Bazley's projection for a perturbed Coulomb problem in three dimensions

(a) A particle in three dimensions has H = −∇² + V with V = V₀ + P, V₀ = −2/r and P = r/(r + 1) (ħ²/2m = 1). E₀ is its lowest energy. Bound E₀ from below using only matrix elements of 1/P.
(b) As in (a), with V₀ = −4/r.

Bounds are rounded outwards (lower ones down, upper ones up). Gaps and percentages come from the rounded numbers as printed.

(a) The ground state has no node, so work among radial states. Here ∇²ψ = ψ″ + 2ψ′/r, with weight r².

With V₀ alone the levels are eₙ = −1/(n + 1)², so E₀ ≥ −1. As P > 0, Cauchy–Schwarz gives P ≥ Σ|φᵢ⟩(M⁻¹)ᵢⱼ⟨φⱼ| over the first few eigenfunctions, with Mᵢⱼ = (φᵢ, φⱼ/P). This leaves all other levels unmoved. Here 1/P = 1 + 1/r. In units of ‖φ₀‖², the weighted integral of rⁿe^(−kr) is 4(n + 2)!/k^(n + 3).

Start with φ₀ = e^(−r):
  M₀₀ = ∫(1/r + 1)e^(−2r) = 1 + 1 = 2
The lowest level moves to −1 + 1/2 = −1/2, which is under e₁ = −1/4 and so bounds E₀.

Add φ₁ = (1 − r/2)e^(−r/2), of energy −1/4 and squared norm 8:
  M₀₁ = ∫(1/r + 1/2 − r/2)e^(−3r/2) = 16/9 + 32/27 − 64/27 = 16/27
  M₁₁ = ∫(1/r − 3r/4 + r²/4)e^(−r) = 4 − 18 + 24 = 10
On this span the operator is diag(e) + M⁻¹diag(‖φ‖²) = [[−3517/7162, −864/3581], [−108/3581, 8083/14324]]. Its characteristic equation 28648E² − 2098E − 8147 = 0 has no root below −0.498, which is under e₂ = −1/9 and so bounds E₀.

Upper bound. Take ψ = (1 + r)φ with φ = e^(−8r/5), where the prefactor cancels the denominator of P. Averaging over the normalized φ², ⟨rⁿ⁺¹⟩/⟨rⁿ⟩ = 5(n + 3)/16, so ⟨1/r⟩ = 8/5, ⟨r⟩ = 15/16 and ⟨r²⟩ = 75/64. Then
  norm = ⟨r² + 2r + 1⟩ = 75/64 + 15/8 + 1 = 259/64
  kinetic = ⟨64r²/25 + 48r/25 + 9/25⟩ = 3 + 9/5 + 9/25 = 129/25
  potential = ⟨r² − r − 4 − 2/r⟩ = 75/64 − 15/16 − 4 − 16/5 = −2229/320
and E₀ ≤ (129/25 − 2229/320)/(259/64) = −2889/6475 < −0.446.

So −0.498 ≤ E₀ ≤ −0.446, a gap of 9.6% of the shift that P causes (0.542). Numerically (uncertified) E₀ ≈ −0.4579. On the same scale the lower bounds −1.000, −0.500 and −0.498 miss it by 100%, 7.8% and 7.4%, and the upper by 2.2%.

(b) With V₀ alone the levels are eₙ = −4/(n + 1)², so E₀ ≥ −4. Here 1/P = 1 + 1/r. In units of ‖φ₀‖², the weighted integral of rⁿe^(−kr) is 32(n + 2)!/k^(n + 3).

Start with φ₀ = e^(−2r):
  M₀₀ = ∫(1/r + 1)e^(−4r) = 2 + 1 = 3
The lowest level moves to −4 + 1/3 = −11/3, which is under e₁ = −1 and so bounds E₀.

Add φ₁ = (1 − r)e^(−r), of energy −1 and squared norm 8:
  M₀₁ = ∫(1/r − r)e^(−3r) = 32/9 − 64/27 = 32/27
  M₁₁ = ∫(1/r − 1 − r + r²)e^(−2r) = 8 − 8 − 12 + 24 = 12
On this span the operator is diag(e) + M⁻¹diag(‖φ‖²) = [[−23033/6305, −1728/6305], [−216/6305, −1931/6305]]. Its characteristic equation 6305E² + 24964E + 6995 = 0 has no root below −3.656, which is under e₂ = −4/9 and so bounds E₀.

Upper bound. Take ψ = (1 + r)φ with φ = e^(−8r/3), where the prefactor cancels the denominator of P. Averaging over the normalized φ², ⟨rⁿ⁺¹⟩/⟨rⁿ⟩ = 3(n + 3)/16, so ⟨1/r⟩ = 8/3, ⟨r⟩ = 9/16 and ⟨r²⟩ = 27/64. Then
  norm = ⟨r² + 2r + 1⟩ = 27/64 + 9/8 + 1 = 163/64
  kinetic = ⟨64r²/9 + 80r/9 + 25/9⟩ = 3 + 5 + 25/9 = 97/9
  potential = ⟨r² − 3r − 8 − 4/r⟩ = 27/64 − 27/16 − 8 − 32/3 = −3827/192
and E₀ ≤ (97/9 − 3827/192)/(163/64) = −5273/1467 < −3.594.

So −3.656 ≤ E₀ ≤ −3.594, a gap of 16% of the shift that P causes (0.394). Numerically (uncertified) E₀ ≈ −3.6064. On the same scale the lower bounds −4.000, −3.667 and −3.656 miss it by 100%, 15% and 13%, and the upper by 3.1%.